Is there a gap in a four-state chain with the moves 01 ↔ 10, 13 ↔ 22 ↔ 31 and 23 ↔ 32?

Each site of an infinite chain has the states |0⟩, |1⟩, |2⟩, |3⟩, and H = Σhᵢ, where hᵢ acts on 2 consecutive sites as 3P₁ + P₂ + P₃, with orthogonal projectors on
P₁: 2|01⟩ + |10⟩
P₂: 2|13⟩ + 3|22⟩ − |31⟩
P₃: |23⟩ − |32⟩
Bound Δ, the infimum of the positive spectrum over all finite defects and domain walls between zero-energy states.

Lower bounds on the levels εₘ are rounded down.

The moves conserve the counts 2N(1) + N(2) and N(1) − N(3). Up to period 3, the repeating patterns on which no term acts are 0, 1, 3, 02, 03, 12, 002, 003, 033 and 112.

On 3 sites, h₁+h₂ splits the strings on which it acts into connected classes. Those with the lowest nonzero levels are:
013 022 031 103: [[188,30,−10,84], [30,45,−15,0], [−10,−15,5,0], [84,0,0,42]]/70, characteristic polynomial x²(35x² − 140x + 81), eigenvalues 0 (×2), (70 − √2065)/35, (70 + √2065)/35
113 122 131 221 311: [[4,6,−2,0,0], [6,9,−3,0,0], [−2,−3,5,6,−2], [0,0,6,9,−3], [0,0,−2,−3,1]]/14, eigenvalues 0 (×3), 6/7, 8/7
123 132 213 222 231 312 321: [[7,−7,0,0,0,0,0], [−7,11,0,6,0,−2,0], [0,0,4,6,−2,0,0], [0,6,6,18,−3,−3,0], [0,0,−2,−3,8,0,−7], [0,−2,0,−3,0,1,0], [0,0,0,0,−7,0,7]]/14, characteristic polynomial x³(14x² − 16x + 3)(14x² − 40x + 27), eigenvalues 0 (×3), (8 − √22)/14, (8 + √22)/14, (20 − √22)/14, (20 + √22)/14
133 223 232 313 322 331: [[4,6,0,−2,0,0], [6,16,−7,−3,0,0], [0,−7,14,0,−7,0], [−2,−3,0,5,6,−2], [0,0,−7,6,16,−3], [0,0,0,−2,−3,1]]/14, characteristic polynomial x²(28x² − 46x + 7)(28x² − 66x + 27), eigenvalues 0 (×2), (23 − 3√37)/28, (33 − 3√37)/28, (23 + 3√37)/28, (33 + 3√37)/28
233 323 332: [[1,−1,0], [−1,2,−1], [0,−1,1]]/2, eigenvalues 0, 1/2, 3/2

Lower bounds. Let εₘ be the least nonzero level of m consecutive terms with open ends. Terms more than 1 apart commute, so their products are ≥ 0, and ‖h‖ ≤ 3. Squaring the block and adding its translates, as Knabe did, then gives Δ ≥ (mεₘ − 3)/(m − 1), which no length below makes positive. A semidefinite program also looks for a γ for which H² − γH splits into positive m-term pieces and positive distant products, so Δ ≥ γ.
m | largest matrix | εₘ ≥ | in the class of | unknowns in the program | γ | seconds
2 | 7 | 0.1697 | 133 | 3 | fails (≈ −0.66) | 0.02
3 | 19 | 0.0712 | 1233 | 42 | fails (≈ −0.18) | 0.05
4 | 51 | 0.0295 | 11333 | 490 | fails (≈ −0.072) | 0.3
5 | 141 | 0.0146 | 112333 | – | not run | 0.3

Upper bounds. H maps a finite defect in such patterns only to other shapes and positions of it, and any positive level among these is at least Δ (z is the Bloch phase per step, tried at ±1). A search of hundreds of defects for low levels gave these examples:
- …111 3 111… and …111 22 111… form a closed class, which travels in steps of 1. On it 14H = [[5−2z−2z⁻¹,6−3z⁻¹], [6−3z,9]]. At z = 1 there is 1 zero mode, and the next level is 5/7.
- …000 1 000… only hops, in steps of 1. On it 5H = 15 + 6z + 6z⁻¹. At z = −1 this is 3/5.
- …333 2 333… only hops, in steps of 1. On it 2H = 2 − z − z⁻¹. Its rank is 0 at z = 1 but 1 at z = −1. So a band rises continuously from zero, as about 0.50 times the squared change in wave number.

Hence Δ = 0, and no block of any length could give a positive bound.